Entropy of multiple bonds with restricted valence on the square lattice

Each edge of the infinite square lattice has a bond order from 0 to 2, and the four orders at a vertex must sum to 2, 5 or 7. All such assignments have weight 1. Bound κ = lim Z^(1/N), where Z sums these weights on a rectangle of N vertices, with the outgoing edges free. The entropy per vertex is ln κ.

Bounds are rounded outwards (lower ones down, upper ones up). Gaps and percentages come from the printed numbers.

Let λₙ and μₙ be the growth factors of Z per row on an open strip and on a cylinder, with rows of n vertices. Building Z column by column instead uses a matrix S that is symmetric, because the weights are mirror symmetric. Rayleigh's principle for S, with half of a strip as trial vector, gives κ^(n−m) ≥ λₙ/λₘ for even m < n, and tr Sⁿ gives κⁿ ≤ μₙ for even n (Calkin–Wilf).

Each growth factor is the top eigenvalue of a transfer matrix T, in which a row stands for the n edges that lead to the next. Rows equivalent under spatial symmetry form one class. Entry (i, j) sums the weights of all rows of class j that can follow one of class i. Rows that are forbidden, or that nothing can follow, are left out.

With no vertices a row is one free edge, so λ₀ = 3.
Strip of 1, on 0, 1, 2: T = [3 3 3; 3 3 4; 3 4 4] has the characteristic factor x³ − 10x² − x + 3, so λ₁ ≈ 10.070.
Strip of 2, on 00, 01, 02, 11, 12, 22: T = [3 6 6 3 6 3; 3 6 7 3 7 4; 3 7 7 4 8 4; 3 6 8 3 8 6; 3 7 8 4 10 5; 3 8 8 6 10 6] maps (18, 20, 22, 23, 25, 28) to (609, 684, 752, 787, 852, 946), so 946/28 ≤ λ₂ ≤ 787/23. Numerically, λ₂ ≈ 34.071.
Cylinder of 2, joined both ways round, on 00, 01, 02, 11, 12, 22: T = [3 0 0 3 0 3; 0 3 3 0 4 0; 0 3 3 1 2 2; 3 0 2 3 0 4; 0 4 2 0 6 0; 3 0 4 4 0 4] maps (30, 22, 29, 39, 26, 47) to (348, 257, 338, 453, 302, 550), so 348/30 ≤ μ₂ ≤ 550/47. Numerically, μ₂ ≈ 11.651.
Strip of 3, on 000, 001, 002, 010, 011, 012, 020, 021, 022, 101, 102, 111, 112, 121, 122, 202, 212, 222: T = [3 6 6 3 6 6 3 6 6 3 6 3 6 3 6 3 3 3; 3 6 7 3 6 7 3 6 7 3 7 3 7 3 7 4 4 4; 3 7 7 3 7 7 3 7 7 4 8 4 8 4 8 4 4 4; 3 6 6 3 6 6 4 8 8 3 6 3 6 4 8 3 3 4; 3 6 7 3 6 7 4 8 10 3 7 3 7 4 10 4 4 6; 3 7 7 3 7 7 4 10 9 4 8 4 8 6 11 4 4 5; 3 6 6 4 8 8 4 8 8 3 6 4 8 4 8 3 4 4; 3 6 7 4 8 10 4 8 9 3 7 4 10 4 9 4 6 5; 3 7 7 4 10 9 4 9 10 4 8 6 11 5 11 4 5 6; 3 6 8 3 6 8 3 6 8 3 8 3 8 3 8 5 6 5; 3 7 8 3 7 8 3 7 8 4 9 4 10 4 9 5 5 6; 3 6 8 3 6 8 4 8 12 3 8 3 8 4 12 6 5 9; 3 7 8 3 7 8 4 10 11 4 10 4 9 6 14 5 6 7; 3 6 8 4 8 12 4 8 10 3 8 4 12 4 10 5 9 6; 3 7 8 4 10 11 4 9 11 4 9 6 14 5 12 6 7 8; 3 8 8 3 8 8 3 8 8 5 10 6 10 5 12 6 5 5; 3 8 8 3 8 8 4 12 10 6 10 5 12 9 14 5 5 7; 3 8 8 4 12 10 4 10 12 5 12 9 14 6 16 5 7 8] maps (30, 34, 37, 34, 39, 42, 37, 42, 47, 38, 42, 45, 49, 48, 53, 46, 53, 59) to (3480, 3908, 4298, 3908, 4495, 4869, 4300, 4872, 5410, 4389, 4834, 5187, 5604, 5497, 6136, 5313, 6073, 6808), so 5604/49 ≤ λ₃ ≤ 4300/37. Numerically, λ₃ ≈ 115.33.
Cylinder of 3, on 000, 001, 002, 011, 012, 022, 111, 112, 122, 222: T = [1 3 3 3 6 3 1 3 3 1; 1 3 4 3 6 3 1 4 3 2; 1 4 2 3 8 5 2 2 6 0; 1 3 3 3 8 5 1 3 6 1; 1 3 4 4 8 4 1 6 3 3; 1 3 5 5 8 4 2 5 7 1; 1 3 6 3 6 6 1 6 3 5; 1 4 2 3 12 5 2 2 11 0; 1 3 6 6 6 7 1 11 1 5; 1 6 0 3 18 3 5 0 15 0] maps (16, 18, 20, 21, 23, 25, 25, 26, 29, 32) to (628, 706, 776, 811, 882, 974, 969, 1013, 1129, 1236), so 882/23 ≤ μ₃ ≤ 628/16. Numerically, μ₃ ≈ 38.776.

Each eigenvalue lies between a Rayleigh quotient and the largest ratio (Tv)ᵢ/vᵢ of a positive vector (Collatz–Wielandt), and what follows uses those enclosures unrounded, or the exact values. The table takes the best m, and gives the least gap so far in ln κ over the entropy, Δ ≈ 1.22 per vertex.
n | m | κ ≥ | κ ≤ | gap/Δ | time
1 | 0 | 3.3565 | – | – | <0.01 s
2 | 0 | 3.3700 | 3.4135 | 1.1% | <0.01 s
3 | 2 | 3.3849 | – | 0.69% | <0.01 s
4 | 2 | 3.384947 | 3.385040 | 0.0023% | <0.01 s
5 | 4 | 3.384998 | – | 0.0010% | <0.01 s
6 | 4 | 3.38499861 | 3.38499894 | 8.0×10⁻⁶% | <0.01 s
7 | 6 | 3.38499878 | – | 3.9×10⁻⁶% | <0.01 s
8 | 6 | 3.3849987895 | 3.3849987908 | 3.1×10⁻⁸% | 0.1 s

Parity matters here: μ₃^(1/3) = 3.38469 is below κ. In ln κ, the row n = 4 lies 0.0013% of Δ below the best lower bound and 0.0010% above the best upper one, whereas the naive λ₄^(1/4) = 4.445 lies 22% above the upper.

Altogether 1.21935354875 ≤ ln κ ≤ 1.21935354915. Averaging each vertex weight independently, like Pauling, gives κ ≈ 9 × 30/81 = 3.3333, whose logarithm lies 1.3% of Δ below the lower bound.